When does the tail ln(r)/r⁸ outside a hard core first bind in two dimensions, |m| = 1? Pointwise and averaged bounds

Take H = −∇² − g v(r) (ħ = 1, mass ½) in the continuum in two dimensions, with v(r) = ln(r)/r⁸ outside a hard core at r = 1, where the wavefunction vanishes. Bound states with |m| = 1 appear at g = g₁, g₂, …. Write the radial function at zero energy as f/r, and bound g₁ by iterating from f₀ = 1. Compare the start 1 − 1/r², and the case of |m| = 2.

Bounds are rounded outwards (lower ones down, upper ones up), and Temple's parameter ρ is rounded down. Errors and gaps come from the printed numbers.

Let h = Gf be the bounded solution of −h″ + h′/r = v f with h(1) = 0. G has a positive kernel and eigenvalues 1/gⱼ, so g₁ lies between the extremes of f/Gf for any positive f (Collatz–Wielandt). Put fₙ₊₁ = Gfₙ.

v f₀ = ln(r)/r⁸
f₁ = 7/1152 − 7/(1152r⁶) − ln(r)/(48r⁶)
f₀/f₁ has its minimum 1/(7/1152) = 1152/7 ≈ 164.57 at r = ∞, and diverges at r = 1.
v f₁ = 7 ln(r)/(1152r⁸) − 7 ln(r)/(1152r¹⁴) − ln²(r)/(48r¹⁴)
f₂ = 12227/455196672 − 49/(1327104r⁶) − 7 ln(r)/(55296r⁶) + 1145/(113799168r¹²) + 101 ln(r)/(1354752r¹²) + ln²(r)/(8064r¹²)
f₁/f₂ has its minimum (7/1152)/(12227/455196672) = 2765952/12227 ≈ 226.22 at r = ∞, and has its maximum, from the slopes, (1/64)/(137/2809856) = 43904/137 ≈ 320.47 at r = 1. Then f₃ and f₄ are found in the same way, but not written out.

G is symmetric, so aᵢ₊ⱼ = ∫₁^∞ v fᵢ fⱼ dr/r depends only on i + j, and each aₖ/aₖ₊₁ is a Rayleigh quotient above g₁.
a₀ = 1/64 = 0.015625
a₁ = 7/73728 − 1/32256 − 1/65856 = 137/2809856 ≈ 0.00004875695, a₀/a₁ = 43904/137 ≈ 320.4672
a₂ = 6021/32112640000 ≈ 1.874963×10⁻⁷, a₁/a₂ = 10960000/42147 ≈ 260.0422
a₃ ≈ 7.4173546×10⁻¹⁰, a₂/a₃ ≈ 252.7805
a₄ ≈ 2.9497617×10⁻¹², a₃/a₄ ≈ 251.4561

Temple's inequality needs a number ρ ≤ g₂. Here Tr G = ∫₁^∞ r v (1 − 1/r²) dr/2 = 7/1152 ≈ 0.0060764, so g₁ ≤ a₁/a₂ ≤ 260.1 gives g₂ ≥ 1/(7/1152 − 1/260.1) ≥ 448. With ρ = 448, g₁ ≥ (ρaₖ₊₁ − aₖ)/(ρaₖ₊₂ − aₖ₊₁) if the numerator is positive, and k = 0 gives about 0.00621811/0.0000352414. The row for fₙ gives the extremes of fₙ₋₁/fₙ, and then Temple's lower and Rayleigh's upper bound from the unrounded moments up to a₂ₙ, each pair with its relative gap.

iterate | least ratio | greatest | gap/g₁ | Temple | Rayleigh | gap/g₁
f₁ | 164 | none | open | 176 | 260.1 | 33%
f₂ | 226 | 321 | 38% | 249.7 | 251.46 | 0.70%
f₃ | 244.8 | 260.1 | 6.1% | 251.058 | 251.131 | 0.029%
f₄ | 249.6 | 252.8 | 1.3% | 251.1129 | 251.11623 | 0.0013%

A validated node count gives 251.115510 < g₁ < 251.115512, and g₂ ≈ 1166. Measured from the middle of that interval, the last step divided the least ratio's error by 4.2 and Rayleigh's by 22. Knowing g₂ ≥ 1165 would raise Temple's bound at f₂ to 251.091, and cut its error from 0.56% to 0.0098%.

Starting instead from f₀ = 1 − 1/r²:
v f₀ = ln(r)/r⁸ − ln(r)/r¹⁰
f₁ = 47/14400 − 7/(1152r⁶) − ln(r)/(48r⁶) + 9/(3200r⁸) + ln(r)/(80r⁸)
f₀/f₁ has an interior minimum just above 241.6 at r ≈ 1.6, and has its maximum, from the slopes, 2/(9/1600) = 3200/9 ≈ 355.56 at r = 1. Then f₂ is found in the same way, but not written out.
a₀ = 1/64 − 1/50 + 1/144 = 37/14400 ≈ 0.002569444
a₁ ≈ 0.00001020376, a₀/a₁ = 822376800/3265817 ≈ 251.8135
a₂ ≈ 4.062099×10⁻⁸, a₁/a₂ ≈ 251.1943
So a₁/a₂ gives g₁ ≤ 251.195, an error of 0.032% instead of 3.6%, and f₁/f₂ lies between 249.8 and 256.9, a gap of 2.8% instead of 38%.

For |m| = 2, the radial function is f/r², −h″ + 3h′/r = v f with h(1) = 0, and aᵢ₊ⱼ = ∫₁^∞ v fᵢ fⱼ dr/r³. From f₀ = 1:
v f₀ = ln(r)/r⁸
f₁ = 1/225 − 1/(225r⁶) − ln(r)/(60r⁶)
f₀/f₁ has its minimum 1/(1/225) = 225 at r = ∞, and diverges at r = 1. Then f₂ is found in the same way, but not written out.
a₀ = 1/100 = 0.01
a₁ = 1/22500 − 1/57600 − 1/122880 = 97/5120000 ≈ 0.00001894531, a₀/a₁ = 51200/97 ≈ 527.8351
a₂ ≈ 4.662527×10⁻⁸, a₁/a₂ = 35504425/87378 ≈ 406.3314
a₃ ≈ 1.197944×10⁻¹⁰, a₂/a₃ ≈ 389.2108
a₄ ≈ 3.107946×10⁻¹³, a₃/a₄ ≈ 385.4456
Tr G² = 2053/276480000 ≈ 7.4255×10⁻⁶ and g₁ ≤ a₁/a₂ ≤ 406.4 allow ρ = 854. Temple's quotient at f₂ is about (5.56791×10⁻⁸)/(1.45624×10⁻¹⁰), so the moments give 382.3 ≤ g₁ ≤ 385.5, while f₁/f₂ lies between 327 and 528. These gaps are 0.83% and 52% of the node count's g₁ ≈ 384.2.